H₂⁺ at a bond length of 10 in a trap, lowest πu state: finding a lower bound with a short, complete proof

An electron moves around two fixed nuclei on the z axis: A, of charge 1, at z = −5, and B, of charge 1, at z = 5. Its distances are a from A, b from B and r from the origin. A harmonic trap of frequency 0.15 is centred on the origin. E is the lowest level with angular momentum 1 about the z axis. In atomic units, without the constant Coulomb energy between A and B,
  H = −∇²/2 + V, with V = −1/a − 1/b + 9r²/800.
A large variational calculation gives a computed E, which guides the searches but is not used in the proofs. The task is to prove a lower bound without a basis set, and to find an upper bound.

Use the prolate spheroidal coordinates λ = (a + b)/10 and μ = (a − b)/10, and let p = λ² − μ², so that λ ≥ 1, −1 ≤ μ ≤ 1 and V = 9(−1 + λ² + μ²)/32 − 2λ/(5p). The lowest state is unique and has no nodes beyond those that its symmetry forces, so it is χ times a function of λ and μ that is even in μ, where χ = x + iy. As ∇²χ = 0, ∇²(χf) = χΔf, where Δf = ∇²f + 2∇χ·∇f/χ. Then
  |∇λ|² = (λ² − 1)/(25p), |∇μ|² = (1 − μ²)/(25p), ∇λ·∇μ = 0, Δλ = 4λ/(25p), Δμ = −4μ/(25p).

The local energy of φ = χ exp(−S) is
  W = Hφ/φ = V + ΔS/2 − |∇S|²/2.
For any state ψ of this form, integration by parts gives ⟨ψ|H − W|ψ⟩ = ∫|∇ψ − ψ∇φ/φ|²/2 ≥ 0, so E ≥ inf W (Barta's inequality). Here S must be finite inside the region. It may have cusps, but no kink across a surface, which would add a delta function to W. To be checked by hand, the proof must be short, so allow at most 25 terms in the numerator of W minus a constant, as one fraction in λ and μ. Limits are for ε → 0⁺. Proved bounds are rounded outwards.

A beam search adds simple terms to S one at a time, within that limit, with constants sized from the variational calculation. At each step it keeps up to three forms of S, judged by their gap to the computed E and the length of the numerator, and in all it tries about 200. The steps below retrace the start of the winning form, and show in hindsight that all but the last fall short of the final bound. Each new term is compared with others that are picked afterwards, from those that do clearly worse, or from the best few of those that are too long for the search.

Start with S = αλ, for which
  W = −α²(λ² − 1)/(50p) + 9(−1 + λ² + μ²)/32 + 2(α − 5)λ/(25p).
A search over simple configurations finds one that bounds inf W from above.
  At λ = 1.2, μ = 1 (on the axis, 1.0 from B), W is W₁ = −α²/50 + 12α/55 − 1509/2200.
So inf W ≤ W₁ = −2199/24200 − (11α − 60)²/6050. Whatever the coefficients, that is at most −0.09.

Some candidates for a term βf, with all the coefficients optimized (computed):
  f | terms in the numerator | best β | inf W
  λ² | 7 | 1.6 | −0.027
  ln(0.5 + λ + μ) + ln(0.5 + λ − μ) | 24 | 0.43 | −0.034
The winning form has f = λ², for which Δf = 2(5λ² − 1)/(25p), so that S = αλ + βλ² and
  W = β(λ² − 1)/(25p) + 9(−1 + λ² + μ²)/32 + 2(α − 5)λ/(25p) + 4βλ²/(25p) − (α + 2βλ)²(λ² − 1)/(50p).
A search over simple configurations finds a few that bound inf W from above.
  At λ = 1/ε + 1, μ = 1 (far away, on the axis, on the side of B), ε²W tends to C₁ = 9/32 − 2β²/25, which must not be negative.
  At λ = 1.2, μ = 1 (on the axis, 1.0 from B), W is W₁ = −α²/50 − 12αβ/125 − 72β²/625 + 12α/55 + 31β/55 − 1509/2200.
So inf W ≤ W₁ + C₁/7 = −α²/50 − 12αβ/125 − 554β²/4375 + 12α/55 + 31β/55 − 39777/61600, which is concave. Whatever the coefficients, that is at most −0.015.

Some candidates for a term γf, with all the coefficients optimized (computed):
  f | terms in the numerator | best γ | inf W
  μ²/(0.3 + μ²) | 27 | −0.12 | −0.019
  1/λ² | 12 | −0.035 | −0.026
  μ² | 7 | −0.045 | −0.009
  ln(0.3 + λ²μ²) | 23 | −0.039 | −0.016
  1/(1.5 + μ) + 1/(1.5 − μ) | 27 | −0.024 | −0.008
Another candidate within the limit, μ⁶, does better at this step. But the winning form has f = μ², for which Δf = 2(1 − 5μ²)/(25p), so that S = αλ + βλ² + γμ².
The winning form has one more term, ln(2 + μ) + ln(2 − μ), which raises inf W to about 0.01512 (computed). But no short proof is found beyond this step, so stop here.
This step's optimum has α ≈ 1.59, β ≈ 1.66 and γ ≈ −0.0448. To leave room to round the coefficients, aim for E ≥ −0.01. The best bound proved along the way is E ≥ 0.0148, with S = 141λ/100 + 169λ²/100 + 297μ²/80 + 93(ln(2 + μ) + ln(2 − μ))/8, but its proof is not short enough to check by hand.

Round the coefficients to fractions one at a time, optimizing the rest again. Repeat with larger denominators, and keep the shortest proof found. With S = 1.625λ + 1.65λ² − 0.05μ²,
  p(V + 0.01) = −0.4λ − 0.27125λ² + 0.28125λ⁴ + 0.27125μ² − 0.28125μ⁴
  pΔS/2 = −0.066 + 0.13λ + 0.33λ² + 0.01μ² − 0.002
  p|∇S|²/2 = 0.02(1.625 + 3.3λ)²(λ² − 1) + 0.0002μ²(1 − μ²)
The variables separate, as p(W + 0.01) = F + G with
  F = −0.0131875 − 0.0555λ + 0.2237375λ² − 0.2145λ³ + 0.06345λ⁴
  G = −0.002 + 0.28105μ² − 0.28105μ⁴
Numerically, F is lowest near λ = 1.35, at 0.00265, and G near μ = 1.00, at −0.00200. As p > 0, it is enough to prove F ≥ 0.0023 and G ≥ −0.0023.
Clearing the denominators of F,
  N = 80000(F − 0.0023) = −1239 − 4440λ + 17899λ² − 17160λ³ + 5076λ⁴
Put λ = 1 + v, with v ≥ 0. Then
  N = 136 + 182v − 3125v² + 3144v³ + 5076v⁴
Rounding each coefficient down gives N ≥ 2Q, where
  Q = 68 + 91v − 1565v² + 1570v³ + 2535v⁴
    Its terms come closest to cancelling near v = 0.37, so try simple squares, including some that are small there, and choose among them by linear programming:
    = 5(1 − 3v)²(3 + 34v) + 50(1 − 7v²)² + 3 + 11v + 20v² + 40v³ + 85v⁴
Clearing the denominators of G,
  M = 20000(0.0023 + G) = 6 + 5621μ² − 5621μ⁴
Using the symmetry, take 0 ≤ μ ≤ 1. Then
  M = 5621μ²(1 − μ²) + 6
In the final forms, every term is a product of squares and of factors that are nonnegative in the allowed ranges, so W ≥ −0.01 everywhere, and E ≥ −0.01.

For an upper bound, try ψ = χP exp(−S), with S = αλ and P a polynomial. With the parameters optimized (computed), a constant polynomial gives 0.0199.
For one more term in it, eight candidates are tried. The best, and a few of those that do clearly worse, would give:
  (1 − μ²)(λ² − 1): 0.0171
  λ²: 0.0180
  λμ²: 0.0179
Keep (1 − μ²)(λ² − 1).

Take S = 8λ and P = 1 + 2(1 − μ²)(λ² − 1). By the variational principle E ≤ ⟨WP² + |∇P|²/2⟩/⟨P²⟩, where ⟨X⟩ is the mean of X with weight |χ|² exp(−2S). Here
  W = V + ΔS/2 − |∇S|²/2 = 32/(25p) − 9/32 + 6λ/(25p) − 32λ²/(25p) + 9λ²/32 + 9μ²/32
  P² = 1 − 4λ² − 4μ² + 4λ⁴ + 12λ²μ² + 4μ⁴ − 8λ⁴μ² − 8λ²μ⁴ + 4λ⁴μ⁴
  |∇P|²/2 = −8(λ² − μ² − λ⁴ + μ⁴ + λ⁴μ² − λ²μ⁴)/(25p)
The volume element times |χ|² is proportional to (1 − μ²)(λ² − 1)(λ² − μ²), with μ from 0 to 1 and λ from 1 to ∞. Every integrand is then a polynomial times exp(−kλ), and the integrals Aₙ of λⁿ exp(−kλ) obey Aₙ = A₀ + nAₙ₋₁/k.
With the exact means, ⟨P²⟩ ≈ 2.580 and ⟨WP² + |∇P|²/2⟩ ≈ 0.04439, which proves E ≤ 0.0173.

Together, −0.01 ≤ E ≤ 0.0173, a window of 0.0273.